A correlation in the Ising ferromagnet on the honeycomb lattice with two types of bond

The infinite honeycomb lattice has sites A to F in each cell (x,y). With a bare letter meaning cell 0, the bonds of type 1 are the translates of A–B, A–F(0,−1), B–E(1,−1), C–D(−1,0), C–E and D–F; those of type 2 are the translates of A–C, B–D and E–F. Each site has a spin + or −, and δᵢⱼ is 1 for equal spins and 0 otherwise. The Boltzmann weight has a factor (4/3)^δᵢⱼ for each bond of type 1 and 6^δᵢⱼ for each bond of type 2. Up to a shift of the energy's zero, that is H = −ΣJσᵢσⱼ with βJ₁ = 0.144 and βJ₂ = 0.896. Bound ⟨δᵢⱼ⟩ on sites B and E(1,−1), averaged over the lattice's symmetries, in any periodic Gibbs state.

Bounds are rounded outwards (lower ones down, upper ones up), and the gaps between them come from the printed numbers.

Averaging over lattice symmetries and reversing all spins keeps a state Gibbs. In a Gibbs state any finite set of free sites has Boltzmann probabilities given its boundary (the Dobrushin–Lanford–Ruelle equations), but the boundary's distribution is unknown. So any quantity's average lies between its least and greatest conditional mean, and terms that average to zero by symmetry may be added to it first. The tables give these conditional means, with one boundary state for each distinct row of means, and in each ⟨X⟩ is the wanted average.

Let site 0 = A be free, with the boundary 1 = B, 2 = F(0,−1), 3 = C. Take X = (δ₀₁ + δ₀₂)/2.
boundary | odds +:− | X
+++ | 32:3 | 32/35
++− | 8:27 | 8/35
+−+ | 6:1 | 1/2
X is least at ++−, so ⟨X⟩ ≥ 8/35. X is greatest at +++, so ⟨X⟩ ≤ 32/35.

Let sites 0 = A and 1 = C be free, with the boundary 2 = B, 3 = F(0,−1), 4 = D(−1,0), 5 = E. Take X = (δ₀₂ + δ₀₃ + δ₁₄ + δ₁₅)/4.
boundary | odds ++:+−:−+:−− | X
++++ | 256:24:24:81 | 8/11
+++− | 96:16:9:54 | 57/100
++−− | 864:256:81:864 | 32/59
+−+− | 6:1:1:6 | 1/2
X is least at +−+−, so ⟨X⟩ ≥ 1/2. X is greatest at ++++, so ⟨X⟩ ≤ 8/11.

Let sites 0 = A, 1 = B and 2 = C be free, with the boundary 3 = F(0,−1), 4 = E(1,−1), 5 = D, 6 = D(−1,0), 7 = E. Take X = δ₀₁, Y = δ₀₃, V = δ₀₅ and W = δ₁₂. By symmetry ⟨X⟩ = ⟨Y⟩ and ⟨V⟩ = ⟨W⟩.
boundary | X | Y | V | W | X − (4/9)(X − Y) − (3/10)(V − W) | X − (3/13)(X − Y) − (12/5)(V − W)
+++++ | 34/49 | 5/7 | 5/7 | 169/245 | 0.696 | 0.63981
++++− | 5/8 | 5/8 | 5/8 | 33/56 | 0.614 | 0.539
+++−− | 73/133 | 10/19 | 10/19 | 318/665 | 0.524 | 0.428
++−++ | 13/28 | 5/8 | 3/8 | 121/280 | 0.553 | 0.639
++−+− | 10/19 | 10/19 | 9/19 | 69/133 | 0.540 | 0.635
++−−− | 194/329 | 20/47 | 27/47 | 0.6073 | 0.527 | 0.631
+−+++ | 80/119 | 12/17 | 12/17 | 396/595 | 0.675 | 0.583
+−++− | 8/13 | 8/13 | 8/13 | 53/91 | 0.605 | 0.536
+−+−− | 120/217 | 16/31 | 16/31 | 0.4912 | 0.529 | 0.485
+−−++ | 40/91 | 8/13 | 5/13 | 184/455 | 0.5236 | 0.528
+−−+− | 16/31 | 16/31 | 15/31 | 111/217 | 0.524 | 0.582
+−−−− | 320/539 | 32/77 | 45/77 | 0.620 | 0.525 | 0.638
X − (4/9)(X − Y) − (3/10)(V − W) is least at +−−++, so ⟨X⟩ ≥ 0.5236. X − (3/13)(X − Y) − (12/5)(V − W) is greatest at +++++, so ⟨X⟩ ≤ 0.6399.

Using every such identity gives a linear program for the boundary states' probabilities. Each row below adds one set of free sites, which replaces any that it contains. Gaps are relative to |⟨δᵢⱼ⟩ − 1/2|, the distance from random states, which is 0.0755 at the last row's midpoint.
region added | unknowns | ⟨δᵢⱼ⟩ ≥ | ⟨δᵢⱼ⟩ ≤ | gap | time
each single site | 3 | 0.228 | 0.915 | 910% | <0.01 s
A, B | 6 | 0.338 | 0.836 | 660% | <0.01 s
A, C | 11 | 0.506 | 0.651 | 192% | 0.01 s
E(1,−1), A, B | 15 | 0.515 | 0.651 | 180% | 0.01 s
A, B, C | 26 | 0.537 | 0.631 | 125% | 0.03 s
C(1,−1), E(1,−1), A, B | 36 | 0.538 | 0.624 | 114% | 0.03 s
D(0,−1), C(1,−1), E(1,−1), A, B | 36 | 0.538 | 0.624 | 114% | 0.04 s
D(0,−1), F(0,−1), C(1,−1), E(1,−1), A, B | 24 | 0.538 | 0.624 | 114% | 0.02 s
D(0,−1), F(0,−1), A(1,−1), C(1,−1), E(1,−1), A, B | 36 | 0.553 | 0.601 | 64% | 0.05 s
D(0,−1), F(0,−1), A(1,−1), B(1,−1), C(1,−1), E(1,−1), A, B | 128 | 0.570 | 0.581 | 15% | 0.6 s

In row 9, the range is [0.530, 0.681] from one region and its own symmetries alone, the same with identities between single sites and [0.553, 0.601] with those between pairs. With the weight (4/3)^(δᵢⱼ) changed to w^(δᵢⱼ), row 9 gives [0.518, 0.531] at w = 11/10, [0.534, 0.561] at w = 6/5, [0.591, 0.694] at w = 5/3 and [0.652, 0.859] at w = 5/2.